Rabi model with a Stark term: bounds on ⟨a†a⟩

A doublet (σz = ±1, σ₊ = σ₋† = |↑⟩⟨↓|) couples to an untruncated oscillator a. In units of a's quantum,
H = a†a + σz − 0.1σz a†a + 0.6(a + a†)(σ₊ + σ₋).
Enclose ⟨a†a⟩ in the lowest of the states that H connects to |0,↓⟩ (no quanta).

Bounds are rounded outwards (lower ones down, upper ones up), and pivots are rounded down. Widths come from the printed numbers.

aσ₊ annihilates |0,↓⟩, and a†σ₊ and a†σ₋ alternately generate |0,↓⟩, |1,↑⟩, |2,↓⟩, |3,↑⟩, |4,↓⟩, …. In this chain d(n) = ⟨n|H|n⟩ and β(n) = ⟨n−1|H|n⟩², counting sites from 0.
|2j,↓⟩: d(2j) = 2j − 1 + 0.1(2j) = 2.2j − 1, β(2j) = 0.36(2j).
|2j+1,↑⟩: d(2j+1) = (2j+1) + 1 − 0.1(2j+1) = 1.8j + 1.9, β(2j+1) = 0.36(2j+1).
Thus d = −1, 1.9, 1.2, 3.7, 3.4, 5.5, 5.6, 7.3, … and β = 0, 0.36, 0.72, 1.08, 1.44, 1.8, 2.16, 2.52, ….

The lowest state is a trial state for H + εa†a, whose lowest level therefore obeys E(ε) ≤ E(0) + ε⟨a†a⟩. So E(0) is needed from above, and E(±ε) from below. The state ψ = (100, −22, 9, −2) has Σψ² = 10569 and Σdψ² = −10000 + 919.6 + 97.2 + 14.8 = −8968.4, and the links subtract 2(2200√0.36 + 198√0.72 + 18√1.08) ≥ 3013.4, so ⟨H⟩ ≤ (−8968.4 − 3013.4)/10569 ≤ −1.1336. Its own value of a†a, (484 + 162 + 12)/10569 ≈ 0.0623, is no bound.

For ε = 0.05, d(2j) = 2.3j − 1 and d(2j+1) = 1.9j + 1.95. For any weight q > 0, a link can lower the energy by at most qψ(n)² + (β/q)ψ(n−1)², by a completed square. So H ≥ diag R, with R(n) = d(n) − q(n) − β(n+1)/q(n+1) and q(0) = 0. The weights q(2j) = 0.75(2j) and q(2j+1) = 0.75(2j+1) give
R(2j) = 2.3j − 1 − 0.75(2j) − 0.48 = 0.8j − 1.48,
R(2j+1) = 1.9j + 1.95 − 0.75(2j+1) − 0.48 = 0.4j + 0.72.
Beyond site 3, R(n) ≥ R(4) = 0.12 ≥ x = −1.131, so there the pivots of H − x, eliminated inwards by p(n) = d(n) − x − β(n+1)/p(n+1), are at least q(n). From q(4) = 3, rounding down:
p(3): 4.981 − 1.44/3 → 4.501
p(2): 2.431 − 1.08/4.501 → 2.191
p(1): 3.081 − 0.72/2.191 → 2.7523
p(0): 0.131 − 0.36/2.7523 → 0.0002
All are positive, so E(0.05) ≥ −1.131.

For ε = −0.05, d(2j) = 2.1j − 1 and d(2j+1) = 1.7j + 1.85. The same q gives R(2j) = 0.6j − 1.48 and R(2j+1) = 0.2j + 0.62. Beyond site 3, R(n) ≥ R(4) = −0.28 ≥ x = −1.1374, and from q(4) = 3:
p(3): 4.6874 − 1.44/3 → 4.2074
p(2): 2.2374 − 1.08/4.2074 → 1.9807
p(1): 2.9874 − 0.72/1.9807 → 2.6238
p(0): 0.1374 − 0.36/2.6238 → 0.0001
So E(−0.05) ≥ −1.1374.

Hence ⟨a†a⟩ ≥ (−1.131 + 1.1336)/0.05 = 0.052 and ⟨a†a⟩ ≤ (−1.1336 + 1.1374)/0.05 = 0.076. With more digits in the energies, and ⟨a†a⟩ ≈ 0.0638 as the scale:
last site kept | ε | lower | upper | width/⟨a†a⟩
1 | ±0.1 | −0.17 | 0.27 | 6.9
1 | ±0.01 | −2.09 | 2.19 | 67
1 | ±0.001 | −21.4 | 21.5 | 672
3 | ±0.1 | 0.057 | 0.071 | 0.22
3 | ±0.01 | 0.044 | 0.084 | 0.63
3 | ±0.001 | −0.13 | 0.26 | 6.1
8 | ±0.1 | 0.0596 | 0.0690 | 0.15
8 | ±0.01 | 0.06337 | 0.06430 | 0.015
8 | ±0.001 | 0.063784 | 0.063878 | 0.0015

The curvature −E″(0) ≈ 0.093 adds about 0.093|ε| to the width at small ε, while errors in the energies are divided by |ε|. From the row with last site 8 and ε = ±0.001, 0.063784 ≤ ⟨a†a⟩ ≤ 0.063878.